Lowest energy at 5/2 flux quanta per cell in a rectangular lattice with plane group pg

A spinless charge in the infinite plane has H = (−i∇ − A)² + V, with

V = −0.2 C₁ + 0.1 C₂ + 0.1 C₃
C₁ = cos x
C₂ = sin x cos y
C₃ = cos x sin 2y

The coordinates are the phases bᵢ·r of the cell's reciprocal basis, so ∇² = ∂x² + 0.5∂y², with energies in units of ħ²b₁²/2m. Reciprocal vectors G = (h, j) have integer entries, and |G|² = h² + 0.5j². Lengths are in units of 1/b₁. The field B = curl A is uniform, and B times the cell's area is 2π × 5/2. Bound the bottom E₀ of the spectrum.

Bounds are rounded outwards (lower ones down, upper ones up) unless marked ≈, and the factors exp(−X/2) and √(1 − exp(−X)) below are rounded up. Percentages come from the printed numbers.

The cell's area is 4π²/√0.5, so B ≈ 0.2813488, and without V the Landau levels are (2n + 1)B. Term by term V ≥ −(0.2×1 + 0.1×1 + 0.1×1) = −0.4, and subdividing the cell proves V ≥ v = −0.309. Hence E₀ ≥ B + v ≥ −0.0277. By the diamagnetic inequality, E₀ is also at least its value with no field, which plane waves put above −0.0222. To mix the two, let K = (−i∇ − A)² ≥ B and write H = 0.8K + (0.2K + V). The bracket is at least the bottom of −0.2∇² + V, which plane waves put above −0.0872. So E₀ ≥ 0.8B − 0.0872 ≥ 0.1378, better than either.

Let P project on the lowest Landau level. It turns a wave exp(iG·r) into exp(−X/2) times a unitary, with X = |G|²/2B. These are the waves of V and V²:

wave | G² | sum of coefficients' sizes ≤ | X | exp(−X/2) ≤
C₁ | 1 | 1 | 1.777 | 0.412
C₂ | 1.5 | 1 | 2.666 | 0.264
C₃ | 3 | 1 | 5.331 | 0.070
C₄ = cos 2y | 2 | 1 | 3.55 | 0.170
C₅ = sin 2y | 2 | 1 | 3.55 | 0.170
C₆ = cos 2x | 4 | 1 | 7.11 | 0.029
C₇ = sin 2x sin y | 4.5 | 1 | 8.00 | 0.019
C₈ = sin 2x cos y | 4.5 | 1 | 8.00 | 0.019
C₉ = cos 2x cos 2y | 6 | 1 | 10.7 | 0.005
C₁₀ = cos 2x sin 2y | 6 | 1 | 10.7 | 0.005
C₁₁ = cos 4y | 8 | 1 | 14.2 | 0.001
C₁₂ = sin 2x sin 3y | 8.5 | 1 | 15.1 | 0.001
C₁₃ = cos 2x cos 4y | 12 | 1 | 21.3 | 0.001

So ‖PVP‖ ≤ 0.2×0.412 + 0.1×0.264 + 0.1×0.07 = 0.1158. Each wave leaks out of the level with amplitude √(1 − exp(−X)), so the squared coupling to higher levels is at most (0.2×0.912 + 0.1×0.965 + 0.1×0.998)² ≤ 0.1435. It's also at most ‖PV²P‖, and
V² = 0.025 + 0.0025 C₄ − 0.02 C₅ + 0.02 C₆ + 0.005 C₇ − 0.02 C₈ − 0.0025 C₉ − 0.02 C₁₀ − 0.0025 C₁₁ + 0.005 C₁₂ − 0.0025 C₁₃
makes that at most 0.025 + 0.0025×0.17 + 0.02×0.17 + 0.02×0.029 + 0.005×0.019 + 0.02×0.019 + 0.0025×0.005 + 0.02×0.005 + 0.0025×0.001 + 0.005×0.001 + 0.0025×0.001 ≤ 0.0301. The two blocks of H are at least B − 0.1158 ≥ 0.16554 and 3B + v ≥ 0.53504. The 2×2 matrix with that diagonal and squared coupling 0.0301 gives E₀ ≥ 0.0968, which is no improvement. From above, the level's Gaussian state damps each wave by exp(−X). Centred at (0, 2/3)π, where C₁ ≈ 1.000, C₂ ≈ 0 and C₃ ≈ −0.866, it gives E₀ ≤ 0.2472.

The unitaries for (1, 0) and (0, 1) commute up to exp(±2πi × 2/5), so they reduce to 5×5 clock and shift matrices, times phases exp(iθ₁) and exp(iθ₂). Now let P keep N levels. At each θ, Ritz's method gives an upper bound. Any E < (2N + 1)B + v is a lower one if no eigenvalue falls below it on subtracting [PV²P − (PVP)²]/[(2N + 1)B + v − E] (Schur). The best state's energy is stationary in θ, so a grid of half-spacing δ misses it by at most ½Σ|V(G)|(|h| + |j|)²δ² ≈ 0.750δ², an allowance that the lower bounds include.

N | (2N + 1)B + v | E₀ ≥ | E₀ ≤ | width/(B − E₀) | allowance for θ | time
1 | 0.54 | 0.1479 | 0.1968 | 51% | 0.00091 | 0.3 s
2 | 1.10 | 0.1767 | 0.1963 | 20% | 0.00010 | 1.0 s
4 | 2.22 | 0.1841 | 0.1874 | 3.4% | 1.1×10⁻⁵ | 3.6 s
8 | 4.47 | 0.18486 | 0.18505 | 0.20% | 1.1×10⁻⁵ | 5.8 s
20 | 11.23 | 0.184889 | 0.184901 | 0.012% | 1.1×10⁻⁵ | 21 s

So 0.184889 ≤ E₀ ≤ 0.184901, and the lattice lowers the energy by between 0.096447 and 0.096460. The lowest level's upper bound alone finds 88% of the proved 0.096447. At other fields:

flux quanta | B | E₀ | B − E₀
0 | 0 | [−0.0222, −0.0221] | [0.0221, 0.0222]
2 | 0.22508 | [0.1404, 0.1406] | [0.0844, 0.0847]
5/2 | 0.2813488 | [0.184889, 0.184901] | [0.096447, 0.096460]
6 | 0.67524 | [0.5265, 0.5267] | [0.1485, 0.1488]